40 spins with all-to-all anisotropic exchange: bounds from sums of squares

40 spins ½ in a fully symmetric state have antiferromagnetic couplings along x and ferromagnetic ones along y, in a field (40, 0, 20). On the 41 states of S = 20, with [S_x, S_y] = iS_z,
H = 2 S_x² − 3 S_y² − 40 S_x − 20 S_z.
Bound the lowest eigenvalue E.

Bounds are rounded outwards (lower ones down, upper ones up). Gaps and percentages come from the printed numbers, unless stated otherwise.

A coherent state along the unit vector n has ⟨S_x²⟩ = 390 n_x² + 10, so ⟨H⟩ = 780 n_x² − 1170 n_y² − 800 n_x − 400 n_z − 10. At n = (0.205, √0.928734, 0.171), E ≤ −1296.23. At the unrounded minimum the curvatures of ⟨H⟩/S are 113.2 and 187.2, so harmonic fluctuations would lower its −1296.239 by (√187.2 − √113.2)²/4, to −1298.553 (uncertified). With m the projection on the unrounded best n, the states m = 19 and 18 lie 150 and 293 above m = 20, and |⟨20|H|18⟩| ≈ 26.5. Mixing m ≥ 18 gives E ≤ −1298.617, m ≥ 16 gives E ≤ −1298.681 and m ≥ 12 gives E ≤ −1298.684.

Berezin–Lieb. H is an integral over coherent-state projectors, which resolve the identity, of a function found by S_x → 21 n_x and S_x² → 21·21.5 n_x² − 10.5. So E is at least that function's minimum on the sphere. The function is 903 n_x² − 1354.5 n_y² − 840 n_x − 420 n_z + 10.5. Adding 1354.5 (n² − 1) and completing squares, E ≥ 10.5 − 1354.5 − 420²/2257.5 − 210²/1354.5 ≥ −1454.70.

Real squares. Adding 3 times the Casimir S_x² + S_y² + S_z² = 420 gives H + 1260 = 5 S_x² + 3 S_z² − 40 S_x − 20 S_z. Completing each square, E ≥ −1260 − 20²/5 − 10²/3 ≥ −1373.34. Equality would need the sharp values S_x = 4 and S_z ≈ 3.33, against ΔS_y ΔS_z ≥ |⟨S_x⟩|/2 = 2.

Complex squares are positive too, and bring in the commutators:
A = 5.0002 S_x + 0.01 iS_y − 19.99, A†A = 25.00200004 S_x² + 0.0001 S_y² − 199.907996 S_x − 0.050002 S_z + 399.6001,
B = 3.0002 S_z − 0.02 iS_y − 9.995, B†B = 0.0004 S_y² + 9.00120004 S_z² − 0.060004 S_x − 59.973998 S_z + 99.900025.
With 3.0002 times the Casimir,
H + 1260.084 = 5.0002 S_x² + 0.0002 S_y² + 3.0002 S_z² − 40 S_x − 20 S_z = A†A/5.0002 + B†B/3.0002 + r S_y² − 19.99²/5.0002 − 9.995²/3.0002,
where r = 0.0002 − 0.01²/5.0002 − 0.02²/3.0002 ≈ 4.7×10⁻⁵ > 0. So E ≥ −1260.084 − 19.99²/5.0002 − 9.995²/3.0002 ≥ −1373.30.

Diagonalization gives E ≤ −1298.68425, which is about 2.45 below the best coherent state's −1296.239. Gaps are shares of that 2.45. The ground state's unrounded moments give ⟨A†A/5.0002⟩ ≈ 37, ⟨B†B/3.0002⟩ ≈ 38 and ⟨r S_y²⟩ ≈ 0.017. The harmonic estimate is too high by 5.4%. The best sums of squares of polynomials of degree d in the spin give these bounds, beside the (uncertified) moments of their dual solutions. Each row has its own certificate, which isn't printed, so d = 1 can beat the rounded squares above.
d | operators | E ≥ | gap | ⟨S_x²⟩ | ⟨S_y²⟩ | ⟨S_z²⟩ | ⟨S_x⟩ | ⟨S_z⟩ | time
1 | 4 | −1373.26750 | 3044% | 15.99 | 392.91 | 11.10 | 4.00 | 3.33 | 20 ms
2 | 9 | −1298.83217 | 6.0% | 23.92 | 371.45 | 24.63 | 4.08 | 3.46 | 50 ms
3 | 16 | −1298.68447 | 0.0090% | 24.06 | 371.52 | 24.42 | 4.08 | 3.45 | 0.1 s
exact | – | −1298.68426 | – | 24.06 | 371.52 | 24.42 | 4.08 | 3.45 | –

For other spins, with the linear terms multiplied by S/20, the energy, that scale and each method's gap are below. The row S = 20 uses the figures above, and the others unrounded ones.
S | E ≤ | scale | Berezin–Lieb | real squares | d = 1 | d = 2
5 | −78.59 | 0.720 | 5824% | 2568% | 2560% | 24%
10 | −321.08 | 1.26 | 6344% | 2953% | 2948% | 13%
20 | −1298.68 | 2.45 | 6368% | 3047% | 3044% | 6.0%
40 | −5223.89 | 4.82 | 6389% | 3100% | 3099% | 2.9%
80 | −20954.31 | 9.58 | 6390% | 3123% | 3122% | 1.4%